Covering a molecule with small reduced density matrices: 7 electrons in 7 orbitals of BeO⁺ at 2.70 Å

BeO⁺, with its nuclei 2.70 Å apart along z. We keep 7 electrons in 7 atom-centred combinations of ROHF/cc-pVDZ orbitals of the doublet, and freeze the other 4. They are 1 = s(Be), 2 = p(O→Be), 3 = s(O), 4 = px(O), 5 = py(O), 6 = sp(Be), 7 = py(Be).

H = Σ h_pq E_pq + ½ Σ (pq|rs)(E_pq E_rs − δ_qr E_ps), where E_pq = a_p†a_q + b_p†b_q, and a and b annihilate up and down electrons. Our bounds are for this finite model, defined by these rounded integrals, with h_pq = h_qp, (pq|rs) = (qp|rs) = (rs|pq) and all others zero. Repulsion integrals under 2 were replaced by their mean field. All energies are in millihartree.
h11 = −2002, h22 = −4562, h33 = −5215, h44 = −4566, h55 = −4629, h66 = −1594, h77 = −1606, h12 = 46, h13 = −75, h16 = 242, h23 = −119, h26 = 41, h36 = 109, h57 = 17
(11|11) = 392, (11|22) = 239, (11|33) = 223, (11|44) = 224, (11|55) = 224, (11|66) = 333, (11|77) = 351, (22|22) = 802, (22|33) = 768, (22|44) = 723, (22|55) = 736, (22|66) = 187, (22|77) = 189, (33|33) = 811, (33|44) = 778, (33|55) = 792, (33|66) = 176, (33|77) = 180, (44|44) = 808, (44|55) = 740, (44|66) = 177, (44|77) = 181, (55|55) = 838, (55|66) = 177, (55|77) = 181, (66|66) = 391, (66|77) = 331, (77|77) = 366
(12|12) = 4, (16|16) = 55, (17|17) = 70, (23|23) = 152, (24|24) = 41, (25|25) = 42, (26|26) = 3, (34|34) = 158, (35|35) = 161, (45|45) = 41, (67|67) = 24
(11|12) = 6, (11|13) = −9, (11|16) = −36, (11|23) = 30, (11|26) = −5, (11|36) = 6, (22|12) = −21, (22|13) = 5, (22|16) = −52, (22|23) = 30, (22|36) = −10, (22|57) = −6, (33|12) = −24, (33|13) = 7, (33|16) = −46, (33|23) = −17, (33|26) = 4, (33|36) = −11, (33|57) = −7, (44|12) = −20, (44|13) = 5, (44|16) = −47, (44|23) = 10, (44|26) = 2, (44|36) = −10, (44|57) = −6, (55|12) = −21, (55|13) = 5, (55|16) = −47, (55|23) = 10, (55|26) = 3, (55|36) = −10, (55|57) = −8, (66|12) = 5, (66|13) = −5, (66|16) = 31, (66|23) = 21, (66|26) = 3, (66|36) = 9, (77|12) = 3, (77|13) = −7, (77|16) = 4, (77|23) = 20, (77|36) = 7
(12|16) = −3, (12|23) = 7, (12|26) = −3, (13|16) = 2, (13|23) = −9, (14|34) = 3, (15|25) = −2, (15|35) = 2, (16|23) = −10, (16|26) = 7, (16|36) = 2, (17|25) = 3, (17|35) = 7, (17|37) = −3, (17|56) = −2, (17|67) = 15, (23|26) = −7, (23|36) = 4, (24|34) = 11, (25|35) = 11, (34|46) = −4, (35|37) = −3, (35|56) = −3, (35|67) = −2

We want to raise a lower bound on the energy E of the lowest doublet by treating small clusters of orbitals exactly. Which clusters should they be, and how much does it matter that they agree where they overlap? The variational 2-RDM (two-electron reduced density matrix) lower bound, or bootstrap, is a semidefinite program. Its unknowns are the one- and two-body moments (expectation values), and it minimizes ⟨H⟩ under conditions that the true state meets. The moments that it finds, the minimizer, need not be those of any state. They can be taken real, and averaged over spin rotations and the changes of orbitals' signs that leave H unchanged. For an open shell, averaging over rotations makes the program smaller but the bound weaker. We start with the sum rules ⟨N⟩ = 7, ⟨E_pq N⟩ = 7⟨E_pq⟩ and ⟨S²⟩ = ¾, and with ⟨O†O⟩ ≥ 0 for every O that removes two electrons (the P condition), adds two (Q) or moves one (G). At each step we try several further conditions, and keep the cheapest that gains at least three quarters as much as the best.

For orbital 1, say, α1 = a1†a1, β1 = b1†b1, α1′ = 1 − α1, n1 = E11, m1 = 2 − n1, q1 = n1 − 1, S1 is its spin, and s1 and d1 project on single and double occupation. A configuration lists the number of electrons in each orbital. The upper bound comes from a trial state, here the lowest doublet eigenvector, at −18704.389. Its main configurations, with their weights rounded down, are 1221100 77.0%, 0221110 14.5%, 1121110 5.3%, 1211110 1.2%, 2121100 1.2%, 2211100 0.18%. Numbers are computed in floating point unless they are called proved. Proved bounds are rounded outwards. Unproved energies and gains can be off by 1 in their last digit, as we round them so that they add up. Working uses the printed numbers, an expectation value given without working uses the unrounded moments, and a 0 may be a small number rounded.

Step 1. P, Q and G give −18711.233, which leaves a gap of 6.844. We show a few of the moments, rounded, in units of 10⁻⁴. We mostly pick ones that differ a lot from the trial state's, or that a test below depends on.
moment | meaning | trial state | minimizer
m2 | holes in p(O→Be) | 684 | 5187
q1 | excess electrons in s(Be) | −1341 | −497
s4 | px(O) singly occupied | 10000 | 7038
q1n7 | excess electrons in s(Be) times electrons in py(Be) | −5 | −91
S1·S2 | spin correlation of s(Be) and p(O→Be) | −238 | −2944
E12 | an electron from p(O→Be) to s(Be) | 2034 | 3443
E32 | an electron from p(O→Be) to s(O) | −313 | 72
Against the trial state, the minimizer changes the terms of H that move no electrons by +3.97. Among the others, it saves most on moving an electron from p(O→Be) to s(Be) (−19.62).

Erdahl's T1 condition is ⟨O†O + OO†⟩ ≥ 0 for any sum O of products of three annihilators. The three-body terms cancel. T2 is like T1, but for products of a creator followed by two annihilators. The negative eigenvalues of the whole T1 matrix, over spin orbitals, add up to −2284 in those units, with most weight on products of the orbitals 116 (13%), 256 (10%), 156 (9%) and 255 (7%). Those of T2 add up to −12280, led by 1†12 (8%), 1†15 (7%), 1†14 (5%) and 2†12 (4%).

To find the numbered tests, we scan thousands of simple inequalities at the minimizer, and pick a few that it breaks, favouring short ones with a large estimated gain.

(1) This tests the amplitude for moving an electron from s(Be) to sp(Be) with the T1 operators u = a1b1a6, v = a1b2a6 and w = a1a6b6, writing (u,v) for ⟨u†v + vu†⟩.
(u,u) = ⟨α1β1α6 + α1′β1′α6′⟩ = ⟨½ − ½ q1 − ½ s1 + ½ q1n6⟩ = 467
(v,v) = ⟨α1β2α6 + α1′β2′α6′⟩ = ⟨¼ m2 + ¼ n6 − ¼ q1m2 + ¼ q1n6 − ¼ m2n6 − ⅓ S1·S2 + ⅓ S1·S6 − ⅓ S2·S6⟩ = 2139
(w,w) = ⟨α1α6β6 + α1′α6′β6′⟩ = ⟨½ − ½ q1 − ½ n6 + d6 + ½ q1n6⟩ = 3676
(u,v) = ⟨−b1†b2 + b1†b2α1 + b1†b2α6⟩ = ⟨−½ E12 + ½ E12n1 + ⅓ E12n6 + ⅙ E62E16⟩ = −825
(u,w) = ⟨b6†b1 − b6†b1α1 − b6†b1α6⟩ = ⟨−½ E61n6 + ½ E61m1⟩ = 1287
(v,w) = ⟨b6†b2 − b6†b2α1 − b6†b2α6⟩ = ⟨⅙ E62 − ½ E62n6 − ⅓ E62q1 − ⅙ E12E61⟩ = −478
For O = 3u + v − w, (O,O) = 9(467) + 2139 + 3676 + 6(−825) − 6(1287) − 2(−478) = −1698, which is impossible. The trial state gives 320.

(2) X = q1 + n6 + n7, the electrons in s(Be), sp(Be) and py(Be) less 1, takes integer values, so X² ≥ X.
⟨X⟩ = ⟨q1 + n6 + n7⟩ = −497 + 1892 + 107 = 1502
⟨X²⟩ = ⟨1 + n6 + n7 − s1 + 2 d6 + 2 d7 + 2 q1n6 + 2 q1n7 + 2 n6n7⟩ = 10000 + 1892 + 107 − 8220 + 2(46) + 2(19) + 2(−1344) + 2(−91) + 2(2) = 1043
⟨½X(X − 1)⟩ = ½(1043) − ½(1502) = −229.5, which is impossible. The trial state gives 4.1.

We can ask that a few orbitals have a positive reduced density matrix, with only the electron numbers and spins that the other orbitals can complete. Its higher moments are new unknowns, shared with any other condition on those orbitals.
A condition's cost is its number of Lagrange multipliers: one for an equation or inequality, and r(r + 1)/2 for each spin block with r rows, which makes 3724 for P, Q and G. Its least eigenvalue is that of its matrix at the current minimizer, in the moments' units, with a row for each distinct product of operators. Its gain is the rise in the bound when we add it and solve again. A density matrix has a row for each allowed state. Higher moments are chosen to make the least eigenvalue as large as possible, even where kept conditions share them.
We rank the small sets of orbitals by an estimate of their gain, and try the leading ones and a few others. Once we have kept two sets of four orbitals, we rank only sets of three, and try a set of four only if a test points to it or it was a runner-up in the last step.
condition | cost | least eigenvalue | gain
density matrix of {1,2,4} | 105 | −20 | 0.572
density matrix of {1,2,5} | 105 | −31 | 0.314
density matrix of {1,2,6} | 105 | −14 | 2.318
density matrix of {1,2,7} | 105 | −4.0 | 0.110
density matrix of {1,6,7} | 105 | −5.5 | 1.098
density matrix of {1,2,4,5} | 943 | −10 | 5.216
density matrix of {1,2,5,6} | 943 | −12 | 2.894
We keep the density matrix of {1,2,4,5}, and the gap falls to 1.628.

T2′ extends T2 by letting each of its two squares add its own single annihilators, on any of the same orbitals, to O. Braces limit O to some orbitals. Doublet or quartet limits O to that spin. An independent density matrix keeps its higher moments to itself, which matters only if it has two or more orbitals in common with another. Three-positivity is ⟨O†O⟩ ≥ 0 for every O with terms of degree one and three, with the three-body moments as new unknowns.
How much of that density matrix was needed? Each of these follows from it, and is tried in its place.
condition | cost | least eigenvalue | gain | part of its gain
T1 on {1,2,4,5} | 220 | −121 | 0.007 | under 1%
quartet T2 on {1,2,4,5} | 300 | −338 | 0.576 | 11%
density matrices of {1,2,4}, {1,2,5}, {1,4,5} and {2,4,5} | 420 | −31 | 2.993 | 57%
independent density matrices of {1,2,4}, {1,2,5}, {1,4,5} and {2,4,5} | 420 | – | 2.688 | 52%
T2′ on {1,2,4,5} | 2928 | −617 | 2.111 | 40%
T1 on {1,2,4,5} plus T2′ on {1,2,4,5} | 3148 | – | 2.111 | 40%
three-positivity on {1,2,4,5} | 5732 | −392 | 2.422 | 46%

Step 2.
moment | meaning | trial state | minimizer
q1 | excess electrons in s(Be) | −1341 | −1264
q4 | excess electrons in px(O) | 0 | 717
s1 | s(Be) singly occupied | 8377 | 8382
s4 | px(O) singly occupied | 10000 | 9273
E12 | an electron from p(O→Be) to s(Be) | 2034 | 2295

(3) X = q1 + n6, the electrons in s(Be) and sp(Be) less 1, takes integer values, so X² ≥ X.
⟨X⟩ = ⟨q1 + n6⟩ = −1264 + 2153 = 889
⟨X²⟩ = ⟨1 + n6 − s1 + 2 d6 + 2 q1n6⟩ = 10000 + 2153 − 8382 + 2(26) + 2(−1479) = 865
⟨½X(X − 1)⟩ = ½(865) − ½(889) = −12, which is impossible. The trial state gives 7.3.

condition | cost | least eigenvalue | gain if independent | gain
density matrix of {1,6} | 15 | −1.5 | – | 0.020
density matrix of {1,2,6} | 105 | −1.7 | 0.188 | 0.221
density matrix of {1,3,6} | 105 | −0.59 | – | 0.158
density matrix of {2,5,7} | 105 | −0.16 | 0.005 | 0.007
density matrix of {4,5,6} | 105 | 0.13 | 0.000 | 0.000
density matrix of {1,2,3,6} | 943 | −0.53 | 0.849 | 0.852
density matrix of {1,2,5,6} | 943 | −0.56 | 0.323 | 0.417
density matrix of {1,3,5,6} | 943 | −0.16 | 0.242 | 0.245
We keep the density matrix of {1,2,3,6}, and the gap falls to 0.776.

Step 3.
moment | meaning | trial state | minimizer
q4 | excess electrons in px(O) | 0 | 228
s4 | px(O) singly occupied | 10000 | 9770
S1·S2 | spin correlation of s(Be) and p(O→Be) | −238 | −425
E12 | an electron from p(O→Be) to s(Be) | 2034 | 2145
E32 | an electron from p(O→Be) to s(O) | −313 | −282

The negative eigenvalues of T1 add up to −55, led by 246 (23%), 257 (12%), 446 (11%) and 557 (11%). Those of T2 add up to −169, led by 6†46 (12%), 2†12 (10%), 7†57 (8%) and 7†46 (5%).

condition | cost | least eigenvalue | gain if independent | gain
density matrix of {1,2,7} | 105 | 0.04 | 0.000 | 0.000
density matrix of {1,3,4} | 105 | 0.03 | 0.000 | 0.000
density matrix of {1,3,5} | 105 | 0.07 | 0.000 | 0.000
density matrix of {1,5,7} | 105 | 0 | 0.000 | 0.001
density matrix of {1,2,5,6} | 943 | −0.24 | 0.071 | 0.192
We keep the density matrix of {1,2,5,6}, and the gap falls to 0.584.

Step 4.
moment | meaning | trial state | minimizer
m2 | holes in p(O→Be) | 684 | 945
q4 | excess electrons in px(O) | 0 | 218
s4 | px(O) singly occupied | 10000 | 9777
E12 | an electron from p(O→Be) to s(Be) | 2034 | 2105
E32 | an electron from p(O→Be) to s(O) | −313 | −282
Against the trial state, the minimizer changes the terms of H that move no electrons by +1.15. Among the others, it saves most on moving an electron from p(O→Be) to s(Be) (−0.90), then an electron from p(O→Be) to s(O) (−0.40).

condition | cost | least eigenvalue | gain if independent | gain
density matrix of {1,2,7} | 105 | 0.04 | 0.000 | 0.000
density matrix of {1,3,4} | 105 | 0.05 | 0.000 | 0.000
density matrix of {1,3,7} | 105 | 0.01 | 0.000 | 0.000
density matrix of {1,5,7} | 105 | 0.01 | 0.000 | 0.000
density matrix of {4,5,7} | 105 | −0.39 | 0.036 | 0.049
We keep the density matrix of {4,5,7}, and the gap falls to 0.535.

In one more step we solve with 4 conditions, but the one that we would keep narrows the gap by under 1%. We stop without it.

These four additions cost 2934. Leaving out each addition in turn would lose 1.678, 0.588, 0.182 and 0.049. For comparison, P, Q and G would leave 2.488 with the density matrices of all triples at a cost of 3675, or 4.419 with all of T1 at a cost of 6958, or 0.161 with all of T2′ at a cost of 74781.

For the member of the multiplet with Sz = S, which S₊ annihilates, instead of the average over rotations, P, Q and G alone would cost 10675 and leave an energy gap of 2.182.

For the conditions that we kept, the Lagrange multipliers write H as a constant plus terms with nonnegative expectation values (a sum-of-squares certificate, too long to print). Rounding them and the trial state, checking in exact arithmetic and rounding the result outwards proves −18704.925 ≤ E ≤ −18704.388.
Evaluating the certificate in the trial state shows where the remaining gap is, rounded so as to add up: 0.034 in P, 0.069 in Q, 0.246 in G, 0.041 in the density matrix of {1,2,4,5}, 0.062 in the density matrix of {1,2,3,6}, 0.080 in the density matrix of {1,2,5,6} and 0.003 in the density matrix of {4,5,7}.